3-state Potts model on the kagome lattice, with J₁, J₃ and J₃′

The infinite kagome lattice consists of the integer points (x, y) with x and y not both even, with metric R² = x² + xy + y². Each site has one of 3 colours s, and H = Σ J δ(sᵢ, sⱼ), counting each pair once, with couplings labelled by symmetry class.

class | R² | example | pairs per site
1 | 1 | (1,0) to (0,1) | 2
3 | 4 | (0,1) to (2,1), a site at its midpoint | 2
3′ | 4 | (−1,0) to (1,0), no site at its midpoint | 1

Bound the ground-state energy per site, E₀, for (J₁, J₃, J₃′) = (−5, 1, 1), (−10, 3, 3), (4, 1, −1) and (3, −2, 3).

With spatial averages P = ⟨δ(sᵢ, sⱼ)⟩, the energy per site is E = 2J₁P₁ + 2J₃P₃ + J₃′P₃′. An inequality that holds in every state of a small cluster can be averaged over all the cluster's symmetry images. That makes it a linear constraint on these moments in any configuration, periodic or not. Below, a, b, c, … are the values on a cluster's sites, in order, and brackets give the classes of their pairs. Each step adds a constraint that the last optimum violates, and minimizes E again. The steps were picked from a wider search, with the final certificate known.

For (−5, 1, 1), E = −10P₁ + 2P₃ + P₃′. Term by term, E ≥ −10 at the moments (P₁, P₃, P₃′) = (1, 0, 0).
On the straight row a (0,1), b (1,1), c (2,1) [ab, bc in class 1; ac in 3], weights 1, −1, 1 give ⟨Σ N²⟩ = 3 − 4P₁ + 2P₃ ≥ 1, or L₁ = 1 − 2P₁ + P₃ ≥ 0. Here N is the total weight of the sites of one colour, and 3 integers with a given sum have the least Σ N² when as equal as possible. It was −1 at the last optimum; now linear programming gives E ≥ −8 at (1, 1, 0).
On the equilateral triangle a (1,0), b (3,0), c (1,2) [ac, bc in 3; ab in 3′], weights 1, 1, −1 give ⟨Σ N²⟩ = 3 − 4P₃ + 2P₃′ ≥ 1, or L₂ = 1 − 2P₃ + P₃′ ≥ 0. It was −1; now E ≥ −7 at (1, 1, 1).
The certificate is E + 7 = 4L₁ + L₂ + 2(1 − P₁), in which no term is negative. From above, a search of periodic cells suggests colour 1 everywhere. Per cell 6 of 6, 6 of 6 and 3 of 3 pairs are alike, which matches the optimum, so E₀ = −7.
Relative to the ordering energy (a uniformly random configuration’s energy minus this one’s), −7/3 + 7 = 14/3, the gap went 64%, 21%, 0, and dropping one constraint reopens it to 64% (L₁) or 21% (L₂). For general couplings the multipliers are 2J₃ + 2J₃′ on L₁, J₃′ on L₂ and −2J₁ − 4J₃ − 4J₃′ on (1 − P₁). Varying J₃ alone, the proof holds for −1 ≤ J₃ ≤ 3/2.

For (−10, 3, 3), E = −20P₁ + 6P₃ + 3P₃′. With L₁ and L₂, E ≥ −12 at (3/4, 1/2, 0).
On a (−1,0), b (−1,1), c (0,1), d (1,0) [ab, bc, cd in 1; da in 3′], one of a = b, b = c, c = d, d ≠ a must fail. Their failure rates obey 3(1 − P₁) + (P₃′) ≥ 1, or L₃ = 2 − 3P₁ + P₃′ ≥ 0. It was −1/4; now E ≥ −34/3 at (2/3, 1/3, 0).
On (1,0), (−1,1), (0,1) [ac, bc in 1; ab in a further class 2, with R² = 3], weights 1, 1, −1 give ⟨Σ N²⟩ = 3 − 4P₁ + 2P₂ ≥ 1, or 1 − 2P₁ + P₂ ≥ 0. On a (3,0), b (0,1), c (1,1), d (1,3) [bc in 1; ac in 2; cd in 3; ab, ad, bd in a further class 4, with R² = 7], weights 1, 1, −1, 1 give ⟨Σ N²⟩ = 4 − 2P₁ − 2P₃ − 2P₂ + 6P₄ ≥ 1+1, or 1 − P₁ − P₃ − P₂ + 3P₄ ≥ 0. On a (0,−1), b (−1,0), c (1,0), d (−2,1), e (0,1) [ab, bd, ce in 1; ac, be in 2; ad, de in 3; ae, bc in 3′; cd in 4], weights 1, −1, −1, 1, 1 give ⟨Σ N²⟩ = 5 − 6P₁ + 4P₃ + 4P₃′ − 4P₂ − 2P₄ ≥ 1, or 2 − 3P₁ + 2P₃ + 2P₃′ − 2P₂ − P₄ ≥ 0. Adding these three with weights 7, 1 and 3 cancels P₂ and P₄ and leaves L₄ = 14 − 24P₁ + 5P₃ + 6P₃′ ≥ 0. It was −1/3; now E ≥ −45/4 at (3/4, 1/2, 1/4).
The certificate is E + 45/4 = (19/4)L₁ + (3/2)L₃ + (1/4)L₄. Take colour 1 at (1,−2), (0,−1), (1,−1), (2,−1), (−1,0), (1,0), (−2,1), (−1,1), (0,1), (1,1), (−1,2), (3,3); colour 2 at (3,−1), (3,0), (5,0), (2,1), (3,1), (4,1), (5,1), (3,2), (−2,3), (1,6), (0,7), (1,7); otherwise colour 3, with periods (4,4), (−4,8) (36-site 2√3×2√3 cell). Per cell 54 of 72, 36 of 72 and 9 of 36 pairs are alike, which matches the optimum, so E₀ = −45/4.
Relative to the ordering energy, −11/3 + 45/4 = 91/12, the gap went 9.9%, 1.1%, 0, and dropping one constraint reopens it to 32% (L₁), 2.0% (L₃) or 1.1% (L₄). As P₃ = 1/2 − (3/2)L₁ − 3L₃ + (1/2)L₄, any configuration within ε of E₀ has 1/2 − 2ε ≤ P₃ ≤ 1/2 + 2ε.

For (4, 1, −1), E = 8P₁ + 2P₃ − P₃′. With L₁ to L₄, E ≥ −1 at (0, 0, 1).
On a (2,−1), b (1,0), c (3,0), d (0,1), e (1,2) [ab, bd in 1; ac, de in 2; ad, be, ce in 3; bc in 3′; ae, cd in 4], weights 1, 2, −1, 1, 1 give ⟨Σ N²⟩ = 8 + 8P₁ + 4P₃ − 4P₃′ ≥ 4+1+1, or L₅ = 1 + 4P₁ + 2P₃ − 2P₃′ ≥ 0. It was −1; now E ≥ −1/2 at (0, 0, 1/2).
On a (2,−1), b (1,0), c (3,0), d (0,1), e (1,1), f (1,2) [ab, bd, be, de, ef in 1; ac, ae, ce, df in 2; ad, bf, cf in 3; bc in 3′; af, cd in 4], weights 1, 2, −1, 1, 1, 1 give ⟨Σ N²⟩ = 9 + 16P₁ + 4P₃ − 4P₃′ ≥ 4+4+1, or L₆ = 4P₁ + P₃ − P₃′ ≥ 0. It was −1/2; now E ≥ 0 at (0, 0, 0).
The certificate is E = L₆ + 4P₁ + P₃. Take colour 1 where x − y ≡ 0 mod 3; colour 2 for 1; otherwise colour 3 (9-site √3×√3 cell). Per cell 0 of 18, 0 of 18 and 0 of 9 pairs are alike, which matches the optimum, so E₀ = 0.
Relative to the ordering energy, 3, the gap went 33%, 17%, 0, and dropping one constraint reopens it to 17% (L₆). For general couplings the multipliers are −J₃′ on L₆, 2J₁ + 4J₃′ on P₁ and 2J₃ + J₃′ on P₃. Varying J₃ alone, the proof holds for J₃ ≥ 1/2. Below 1/2 the structure is beaten by colour 1 at (1,0); colour 2 at (1,1); otherwise colour 3, with periods (2,0), (0,2) (3-site cell), with moments (0, 1, 1).

For (3, −2, 3), E = 6P₁ − 4P₃ + 3P₃′. With L₁ to L₆, E ≥ −2 at (0, 1/2, 0).
On a (2,−1), b (1,0), c (3,0), d (0,1), e (2,1), f (1,2), with [ab] for δ(a, b), add these lines, whose means follow the arrows:
  2([ab] + [bd] + [ce] + [ef]) → 8P₁
  −2([ad] + [cf]) − 3([bf] + [de]) → −10P₃
  4([ae] + [bc]) → 8P₃′
  2[ac] − 2[df] → 0, in class 2
Over 3⁶ states the least sum is −4, so L₇ = 2 + 4P₁ − 5P₃ + 4P₃′ ≥ 0. It was −1/2; now E ≥ −5/3 at (0, 2/3, 1/3).
The certificate is E + 5/3 = (1/3)L₂ + (2/3)L₇ + (10/3)P₁. Take colour 1 where 2x + y ≡ 0, 2 mod 4; colour 2 for 1; otherwise colour 3 (6-site cell). Per cell 0 of 12, 8 of 12 and 2 of 6 pairs are alike, which matches the optimum, so E₀ = −5/3.
Relative to the ordering energy, 5/3 + 5/3 = 10/3, the gap went 10%, 0, and dropping one constraint reopens it to 2.5% (L₂) or 10% (L₇). The simpler choice of colour 1 at (1,0); colour 2 at (1,1); otherwise colour 3, with periods (2,0), (0,2) (3-site cell) has moments (0, 1, 1), so the certificate's nonzero term is L₇ = 1, and it lies (2/3)·1 = 2/3 above the lower bound.

The searches whose results were kept took 0.1 s, with candidate clusters and inequalities already listed.